A quantum dot of 15 unit cubes in two layers

Layer 1:
· A B C
D E F G
H I · ·

Layer 2:
· · J ·
K L M ·
N O · ·

Layers are stacked along z, with x to the right and y up the page. Bound the lowest eigenvalue λ of the continuum −∇² in the union of A to O, with ψ = 0 on its surface. Where is the coarse lower bound's slack?

Bounds are rounded outwards (lower ones down, upper ones up). Gaps come from the printed bounds.

Enlarging the dot lowers λ, so the enclosing 4×3×2 box gives λ ≥ π²(1/16 + 1/9 + 1/4) ≥ 4.180. The ball of the same volume 15, with a radius just under 1.5300, lies lower too (Faber–Krahn), so λ ≥ π²/1.5300² ≥ 4.216. Along a wall-to-wall chord of length ℓ, the kinetic energy is at least π²/ℓ² per unit probability. Summed over the axis-parallel chords through a point, 1/ℓ² is 1/16 + 1/9 + 1/4 = 61/144 in E; 1/16 + 1/4 + 1/4 = 9/16 in D and F; 1/9 + 1/4 + 1/4 = 11/18 in B, I, K, L and M; 1/4 + 1/4 + 1/4 = 3/4 in H, N and O; 1/9 + 1/9 + 1 = 11/9 in A; 1/16 + 1/4 + 1 = 21/16 in G; and no less in C and J. So λ ≥ 61π²/144 ≥ 4.180.

A plane section, which costs at least its own lowest level (certified separately), can replace two of the chords. Each cube then pays for its section and for the chord normal to it.

normal | sections and their lower bounds | a cheapest cube | λ ≥
x | AEILO 4.69; BFJM, DHKN 4.93; CG 12.33 | E: 4.69 + π²/16 | 5.30
y | DEFGKLM 3.49; HINO 4.93; ABCJ 8.10 | E: 3.49 + π²/9 | 4.58
z | ABCDEFGHI 3.16; JKLMNO 4.66 | B: 3.16 + π²/4 | 5.62

The inscribed 2×2×2 box DEHIKLNO gives λ ≤ 3π²/4 ≤ 7.403. A better trial state mixes the normalized ground states of four boxes, each extended by zero: u₁ on DEHIKLNO (2×2×2, level 7.403), u₂ on ABCEFG (3×2×1, level 13.44), u₃ on DEFKLM (3×1×2, level 13.44) and u₄ on AEI (1×3×1, level 20.84). Where they overlap, (∫uᵢuⱼ, ∫∇uᵢ·∇uⱼ) is (0.0356, −0.124) for u₁u₂; (0.486, 2.94) for u₁u₃; (0.291, 1.77) for u₁u₄; (0.219, 1.11) for u₂u₃; (0.290, 3.51) for u₂u₄; (0.307, 1.44) for u₃u₄. These are rounded to the safe side, and ψ = 20u₁ + u₂ + 2u₃ + u₄ has ∫ψ² ≥ 460.628 and ∫|∇ψ|² ≤ 3367.5, so λ ≤ 7.311.

Hersch's method gives each shared face its own number p, and adds p∫ψ² over that face to the energy on one side and −p∫ψ² on the other, which changes nothing in total. Each cube then separates into intervals with these Robin coefficients at their ends (∞ at walls), and λ is at least the lowest cube's level. The table gives each interval's two coefficients and its ground state, with rounded constants and coordinates measured within the cube, and adds up the exact levels, each rounded down.

cube | x ends: ground state | y | z | level ≥
A | (∞, −0.3): sin(1.35x) | (−2.3, ∞): sinh(2.25(1−y)) | (∞, ∞): sin(πz) | 1.82 − 5.06 + 9.86 = 6.62
B | (0.3, 2.4): sin(1.30(1−x) + 0.50) | (−0.9, ∞): sin(0.542(1−y)) | (∞, 1.3): sin(2.12z) | 1.69 + 0.29 + 4.49 = 6.47
C | (−2.4, ∞): sinh(2.36(1−x)) | (0, ∞): cos(πy/2) | (∞, ∞): sin(πz) | −5.56 + 2.46 + 9.86 = 6.76
D | (∞, −0.5): sin(1.17x) | (0.1, ∞): sin(1.63(1−y)) | (∞, 0): sin(πz/2) | 1.35 + 2.66 + 2.46 = 6.47
E | (0.5, 1): cos(1.14x − 0.41) | (0.6, 2.3): sin(1.42(1−y) + 0.55) | (∞, 0.4): sin(1.79z) | 1.29 + 2.01 + 3.20 = 6.50
F | (−1, 2.4): sinh(0.831(1−x) + 0.36) | (∞, 0.9): sin(1.99y) | (∞, 0.4): sin(1.79z) | −0.70 + 3.97 + 3.20 = 6.47
G | (−2.4, ∞): sinh(2.36(1−x)) | (∞, 0): sin(πy/2) | (∞, ∞): sin(πz) | −5.56 + 2.46 + 9.86 = 6.76
H | (∞, −0.3): sin(1.35x) | (∞, −0.1): sin(1.50y) | (∞, 0): sin(πz/2) | 1.82 + 2.26 + 2.46 = 6.54
I | (0.3, ∞): sin(1.74(1−x)) | (∞, −0.6): sin(1.05y) | (∞, 0): sin(πz/2) | 3.03 + 1.10 + 2.46 = 6.59
J | (∞, ∞): sin(πx) | (−1.7, ∞): sinh(1.55(1−y)) | (−1.3, ∞): sinh(0.978(1−z)) | 9.86 − 2.42 − 0.96 = 6.48
K | (∞, −0.4): sin(1.26x) | (0, ∞): cos(πy/2) | (0, ∞): cos(πz/2) | 1.59 + 2.46 + 2.46 = 6.51
L | (0.4, 1): cos(1.09x − 0.35) | (0.7, ∞): sin(1.92(1−y)) | (−0.4, ∞): sin(1.26(1−z)) | 1.19 + 3.68 + 1.59 = 6.46
M | (−1, ∞): (1−x) | (∞, 1.7): sin(2.22y) | (−0.4, ∞): sin(1.26(1−z)) | 4.94 + 1.59 = 6.53
N | (∞, −0.4): sin(1.26x) | (∞, 0): sin(πy/2) | (0, ∞): cos(πz/2) | 1.59 + 2.46 + 2.46 = 6.51
O | (0.4, ∞): sin(1.79(1−x)) | (∞, −0.7): sin(0.921y) | (0, ∞): cos(πz/2) | 3.20 + 0.84 + 2.46 = 6.50

Hence λ ≥ 6.46, set by L, which beats the planes' 5.62. Subdividing tightens this. Each row below uses the optimal p on its grid for the lower bound, and Rayleigh–Ritz with piecewise triquadratic functions for the upper one. Graded parts grow as 1:3:5 from both ends.

parts per side | numbers p | functions | lower | upper | gap/upper | time
1 | 23 | 49 | 6.52 | 7.10 | 8.2% | 10 ms
2 equal | 272 | 643 | 6.74 | 7.01 | 3.9% | 50 ms
4 equal | 2528 | 6343 | 6.87 | 6.99 | 1.7% | 0.4 s
4 graded | 2528 | 6343 | 6.898 | 6.981 | 1.2% | 0.5 s
6 graded | 8928 | 22859 | 6.935 | 6.977 | 0.60% | 5.2 s

With undivided cubes, the best p makes all 15 levels equal, and their Lagrange multipliers act as probabilities. On the best trial state the 15 inequalities have a total slack of 6.977 − 6.52 ≈ 0.46. The shares, uncertified, are:

cube | multiplier | trial probability | slack
E | 21.6% | 18.6% | 46.9%
L | 16.4% | 15.4% | 24.6%
I | 9.1% | 11.1% | 2.7%
O | 9.4% | 10.8% | 3.5%
D | 7.8% | 10.5% | 1.6%
K | 7.3% | 10.1% | 0.3%
H | 7.1% | 9.4% | 0.3%
N | 7.0% | 9.3% | 0.5%
F | 5.3% | 2.1% | 6.2%
M | 3.6% | 1.3% | 7.1%
B | 2.6% | 0.6% | 1.7%
A | 1.5% | 0.5% | 3.7%
J | 1.0% | 0.2% | 0.7%
the other two together | 0.3% | 0.1% | 0.2%